Nucleation of superconductivity in a film in a uniform magnetic field

The linearized Ginzburg–Landau operator H = −∂²/∂x² + (−i∂/∂y − A(x))² + V(x) acts in the continuum strip, with ∂ψ/∂x = 0 at x = 0 and ψ = 0 at x = 1.5. The field B = A′ is 2 for 0 < x < 1 and 2 for 1 < x < 1.5, and A(0) = 0. V is −0.5 for 0 < x < 1, and otherwise 0. Enclose E, the bottom of the spectrum.

Bounds are rounded outwards (lower ones down, upper ones up), and the least values of G and the parabolas' minima are rounded down. Gaps come from the printed numbers.

Here A = 2x and 2x in turn. For ψ = e^(iky)f(x), the potential for f is (A − k)² + V, with lowest level E(k).

From above, take f = 15 − 4x − 4x² on 0 < x < 1.5.
x | ∫f² | ∫f′² | ∫Af² | ∫A²f²
0 to 1 | 2123/15 | 208/3 | 1667/15 | 13364/105
1 to 1.5 | 263/30 | 296/3 | 1189/60 | 9479/210
The best k is ⟨A⟩ ≈ 0.87126, with energy 1.1178 + 1.1471 − 0.7591 − 0.4708 (the last from V), so E ≤ 1.035.

At k = 0.8, for any continuous F, expanding ∫(f′ + Ff)² ≥ 0 bounds E(k) by the least of G = F′ − F² + (A − 0.8)² + V.
x | F | G | least
0 to 0.25 | 0.96x | 1.1 − 3.2x + 3.0784x² | 0.492
0.25 to 0.5 | −0.08 + 1.28x | 1.4136 − 2.9952x + 2.3616x² | 0.506
0.5 to 0.75 | −0.1 + 1.32x | 1.45 − 2.936x + 2.2576x² | 0.495
0.75 to 1 | −0.1 + 1.32x | 1.45 − 2.936x + 2.2576x² | 0.517
1 to 1.25 | 0.66 + 0.56x | 0.7644 − 3.9392x + 3.6864x² | 0.511
1.25 to 1.5 | 2.06 − 0.56x | −4.1636 − 0.8928x + 3.6864x² | 0.480
The boundary term has the right sign, as F(0) = 0 ≥ 0, so E(0.8) ≥ 0.480, against an uncertified estimate of 0.987.

A ranges from 0 to 3, and beyond those k the potential only rises. In between, E(k) − k² is a minimum of functions linear in k, so it's concave and lies above its chords. Fine step potentials bound E(k) at each node:
k | E(k) ≥ | parabola below E back to the last node (rounded) | its minimum
0 | 1.608 | – | –
0.8 | 0.986 | k² − 1.5775k + 1.6080 | 0.985 at 0.79
1 | 1.004 | k² − 1.7100k + 1.7140 | 0.982 at 0.86
3 | 4.828 | k² − 2.0880k + 2.0920 | 1.002 at 1.04
The weakest stretch, 0.8 to 1, gives E ≥ 0.982.

Finite elements at k = 0.846 give E ≤ 0.98481. Adding nodes where the bound is weakest, with each E(k) bounded to five places:
nodes | weakest k | lower | gap/max abs(B) | seconds
2 | 0.96 | 0.68 | 0.15 | 0.04
4 | 0.85 | 0.9836 | 6.1e-4 | 0.06
5 | 0.86 | 0.98463 | 9.0e-5 | 0.07
With 5 nodes, the parabolas stay above the unrounded upper bound outside [0.8, 1], so any minimizing k lies there.

At k = 0.846, ⟨x⟩ ≈ 0.42, ⟨(A − k)²⟩ ≈ 0.346 and E″ ≈ 1.7, and the regions hold 0.9568 and 0.0432 of the state (uncertified). The commutator bound H ≥ B + V ≥ 1.5 is false here, as it omits a boundary term.